Lower bounds from smaller clusters, for a negative biexciton with hole mass 1 and electron masses 1.5, 1 and 1

Five point charges move in continuous three-dimensional space, with H = Σ pᵢ²/2mᵢ + Σᵢ<ⱼ qᵢqⱼ/rᵢⱼ and ħ = 1. Particles 1 to 5 have charges −1, +1, +1, −1, −1 and masses 1.5, 1, 1, 1, 1. E is the bottom of the spectrum, at zero total momentum, with identical particles symmetric in space. Labels such as 12 name groups of particles. Bound E by splitting H.

Bounds are rounded outwards (lower ones down, upper ones up). Gaps, and percentages of them, come from the printed numbers.

If H is split into pieces, E is at least the sum of their ground energies. An attraction −g/r with kinetic energy νk²/2, where the momentum k is conjugate to the separation, has the ground energy −g²/(2ν). An isolated pair has ν = 1/mᵢ + 1/mⱼ:
attracting pairs | g | ν | energy alone
12, 13 | 1 | 5/3 | −0.3
24, 25, 34, 35 | 1 | 2 | −0.25

Drop the repulsions (14, 15, 23, 45) and divide each particle's kinetic energy equally among its attractions. Rounded down, the pairs get ν₁₂ = ν₁₃ = 2/3; ν₂₄ = ν₂₅ = ν₃₄ = ν₃₅ = 5/6, so E ≥ −½[2 × 1/(2/3) + 4 × 1/(5/6)] = −3.9000. Better, particle 1 gives 0.5 to 12 and 0.5 to 13; 2 gives 0.44 to 12, 0.28 to 24 and 0.28 to 25; 3 gives 0.44 to 13, 0.28 to 34 and 0.28 to 35; 4 gives 0.5 to 24 and 0.5 to 34; 5 gives 0.5 to 25 and 0.5 to 35. Then ν₁₂ = ν₁₃ = 0.7733; ν₂₄ = ν₂₅ = ν₃₄ = ν₃₅ = 0.78, and E ≥ −½[2 × 1/0.7733 + 4 × 1/0.78] ≥ −3.8573.

At zero total momentum p₁ can be eliminated, and any combination Σcₙpₙ with cⱼ − cᵢ = 1 (and c₁ = 0) is conjugate to the separation of i and j. A semidefinite program picks
k₁₂ = p₂ + 0.398p₃ + 0.549p₄ + 0.549p₅, ν₁₂ = 1.117
k₁₃ = 0.398p₂ + p₃ + 0.549p₄ + 0.549p₅, ν₁₃ = 1.117
k₂₄ = −0.367p₂ + 0.123p₃ + 0.633p₄ − 0.002p₅, ν₂₄ = 1.238
k₂₅ = −0.367p₂ + 0.123p₃ − 0.002p₄ + 0.633p₅, ν₂₅ = 1.238
k₃₄ = 0.123p₂ − 0.367p₃ + 0.633p₄ − 0.002p₅, ν₃₄ = 1.238
k₃₅ = 0.123p₂ − 0.367p₃ − 0.002p₄ + 0.633p₅, ν₃₅ = 1.238
To three decimals, Σνk² is 1.665p₂² + 1.665p₃² + 1.665p₄² + 1.665p₅² + 1.331p₂·p₃ + 1.333p₂·p₄ + 1.333p₂·p₅ + 1.333p₃·p₄ + 1.333p₃·p₅ + 1.334p₄·p₅, and twice the kinetic energy is 1.667p₂² + 1.667p₃² + 1.667p₄² + 1.667p₅² + 1.333p₂·p₃ + 1.333p₂·p₄ + 1.333p₂·p₅ + 1.333p₃·p₄ + 1.333p₃·p₅ + 1.333p₄·p₅. Unrounded, the latter minus the former is positive semidefinite. So E ≥ −½[2 × 1/1.117 + 4 × 1/1.238] ≥ −2.5108.

A triple can also keep part of a repulsion. Each takes a positive part of the kinetic form, which fixes its three ν (rounded here, with their shares of the isolated values; the rest of each is spent in triples that lack that pair). Its energy is at least inf (hφ)/φ for its Hamiltonian h and any φ > 0 (Barta). Here log φ is a polynomial of 255 terms in compactified distances, and Bernstein expansions verify the infimum. With optimized shares:
123: potential −0.22/r₁₂ − 0.22/r₁₃ + 0.27/r₂₃, with ν₁₂ = 0.3548 (21%), ν₁₃ = 0.3548 (21%), ν₂₃ < 0.0001. Its pair 12 alone would have −0.06821, and the triple is above −0.06886.
124 (and likewise 125, 134, 135): potential −0.39/r₁₂ − 0.43/r₂₄ + 0.5/r₁₄, with ν₁₂ = 0.5819 (35%), ν₂₄ = 0.7074 (35%), ν₁₄ = 0.0093 (0.56%). Its pair 12 alone would have −0.1307, and the triple is above −0.13158.
245 (and likewise 345): potential −0.27/r₂₄ − 0.27/r₂₅ + 0.5/r₄₅, with ν₂₄ = 0.4488 (22%), ν₂₅ = 0.4488 (22%), ν₄₅ < 0.0001. Its pair 24 alone would have −0.08122, and the triple is above −0.08137.
234 (and likewise 235): potential −0.3/r₂₄ − 0.3/r₃₄ + 0.365/r₂₃, with ν₂₄ = 0.5550 (28%), ν₃₄ = 0.5550 (28%), ν₂₃ = 0.0026 (0.13%). Its pair 24 alone would have −0.08108, and the triple is above −0.08154.
So E ≥ −0.06886 − 4 × 0.13158 − 2 × 0.08137 − 2 × 0.08154 ≥ −0.9210.

From above, 300 correlated Gaussians give E ≤ −0.5979, in ball arithmetic. Relative to that energy:
pieces | E ≥ | gap | seconds
pairs, equal shares | −3.9000 | 552% | –
pairs, tuned shares | −3.8573 | 545% | –
pairs, mixed momenta | −2.5108 | 320% | 0.03
triples | −0.9210 | 54% | 83
Thus −0.9210 ≤ E ≤ −0.5979, from the row for triples. Triples close 83% of the gap that pairs leave.

The rest is uncertified. The triples' own trial energies add up to −0.9156, so up to about 1.7% of their gap comes from bounding them, and the rest from the splitting. With the repulsions dropped, the best triples would give about −2.43. In the Gaussian state the repulsion is 0.428 (14, 15), 0.252 (23) and 0.185 (45), or 45% of the pairs' gap of 1.9129. Each triple's mean in that state exceeds its bound. The last column is the loss, relative to |E|, of the best splitting without that triple and its copies.
triple | mean | excess, over all copies | loss without it
123 | −0.05496 | 0.01390 | 8.9%
124 (×4) | −0.09936 | 0.12888 | 82%
245 (×2) | −0.02572 | 0.11130 | 22%
234 (×2) | −0.04708 | 0.06892 | 18%

The relaxations' optimal ⟨1/r⟩, beside the Gaussian state's:
pairs | coupling | pairs' optimum | triples' optimum | Gaussians
12, 13 | −1 | 0.895 | 0.34 | 0.410
14, 15 | +1 | dropped | 0.0036 | 0.214
23 | +1 | dropped | 0.052 | 0.252
24, 25, 34, 35 | −1 | 0.808 | 0.30 | 0.310
45 | +1 | dropped | under 0.002 | 0.185